A moment hierarchy for spins 1 on a ring of 20 with third-neighbour bonds

All 20 sites have spin s = 1. H = Σ J Sᵢ·Sⱼ over 40 bonds:
J = 1 on the path 1–2–…–20, 1–4, 1–18, 1–20, 2–5, 2–19, 3–6, 3–20, 4–7, 5–8, 6–9, 7–10, 8–11, 9–12, 10–13, 11–14, 12–15, 13–16, 14–17, 15–18, 16–19, 17–20
It has 3.5×10⁹ states and 40 site symmetries. Enclose its ground-state energy E₀.

Bounds are rounded outwards (lower ones down, upper ones up). Gaps and percentages come from the printed bounds.

Luttinger–Tisza. The matrix J has det(x − J) = x²(x + 4)(x + 1)⁴(x − 1)⁴(x − 4)(x⁴ − 10x² + 5)². Its lowest eigenvalue is −4, so J + μ ⪰ 0 for μ = 4. Then H + ½Σ μSᵢ² is a sum of squares, and E₀ ≥ −½Σ μ s(s+1) = −½(20×4×2) ≥ −80.000. With s² instead, unentangled states have ⟨H⟩ ≥ −40.000.

Or split H into solvable pieces and their symmetry images, and add up the minima. S(A) sums the spins on the sites A:
  0.5 S₁·S(2,4,18,20) ≥ −0.5×1×(4 + 1) = −2.5 [20 images]
Pairs in several pieces get their full J: 2×0.5 = 1 on 1–2, 1–4 (and pairs equivalent by symmetry). So E₀ ≥ −20×2.5 = −50. Luttinger–Tisza's optimum would make 0.5 S₁·S(2,4,18,20) ≈ −4.0, below its minimum.

Singlets on 1–18, 2–19, 3–20, 4–5, 6–9, 7–10, 8–11, 12–15, 13–16, 14–17 give E₀ ≤ −10×2 = −20.

Matrix-product states of spin 0 keeping 10, 30, 100 and 300 multiplets (18 s) certify E₀ ≤ −47.270, −47.720, −47.777 and −47.779. From below, minimize ⟨H⟩ over moments that obey ⟨O†O⟩ ≥ 0 for O in a growing span of operators, and two commutator conditions that any ground state meets. Quadratics are Sᵢ·Sⱼ, Sᵢ×Sⱼ and the symmetric traceless tensors SᵢᵃSⱼᵇ (also with i = j). Gaps are relative to the best trial energy, −47.779:
  the identity and the 20 spins, which is Luttinger–Tisza with the best μ (10 moments, <0.1 s): E₀ ≥ −80.000, gap 67%
  + quadratics on the 40 bonds (117 moments, 0.1 s): E₀ ≥ −48.814, gap 2.2%
  + quadratics on 100 pairs within distance 2 (380 moments, 0.5 s): E₀ ≥ −48.256, gap 1.0%
  + quadratics on all 190 pairs (540 moments, 2 s): E₀ ≥ −48.044, gap 0.55%
  + ⟨[H, Sᵢ·Sⱼ×Sₖ]⟩ = 0 (540 moments, 0.9 s): E₀ ≥ −48.041, gap 0.55%
  + ⟨[O†, [H, O]]⟩ ≥ 0 (540 moments, 5 s): E₀ ≥ −47.975, gap 0.41%
  + Sᵢ(Sⱼ·Sₖ) and Sᵢ·Sⱼ×Sₖ on connected sites (3131 moments, 38 s): E₀ ≥ −47.824, gap 0.094%
So −2.3912 ≤ E₀/20 ≤ −2.3889. Entanglement gains at least −40 + 47.779 = 7.779, and the enclosure's width, 0.045, is 0.58% of that.

The quadratics gain 31.956 in reaching −48.044. That bound falls to −50.290 (7% of the gain lost) without Sᵢ·Sⱼ, falls to −58.835 (34% of the gain lost) without Sᵢ×Sⱼ and barely changes without the tensors.

Uncertified mean ⟨Sᵢ·Sⱼ⟩ in the last relaxation (trial state in brackets), for 160 of the 190 pairs:
  distance 1: −1.217 (−1.215) on 20 pairs like 1–2, −1.174 (−1.174) on 20 pairs like 1–4
  distance 2: 0.959 (0.959) on 20 pairs like 1–3, 0.902 (0.903) on 20 pairs like 1–5, 0.840 (0.842) on 20 pairs like 1–7
  distance 3: −0.869 (−0.871) on 20 pairs like 1–6, −0.823 (−0.827) on 20 pairs like 1–8
  distance 4: 0.787 (0.791) on 20 pairs like 1–9
The pieces' gap of 4.6% arises as the trial state's unrounded correlations give 0.5 S₁·S(2,4,18,20) ≈ −2.39 against −2.5.

With ⟨H⟩ at most the trial energy, quadratics and commutators certify that in any ground state ⟨Sᵢ·Sⱼ⟩, averaged over the 20 pairs like 1–4, is in [−1.201, −1.147], below the unentangled limit −1. Likewise S(S+1) ≤ 1.1, so the total spin is 0. As no loop is frustrated, Lieb–Mattis agrees.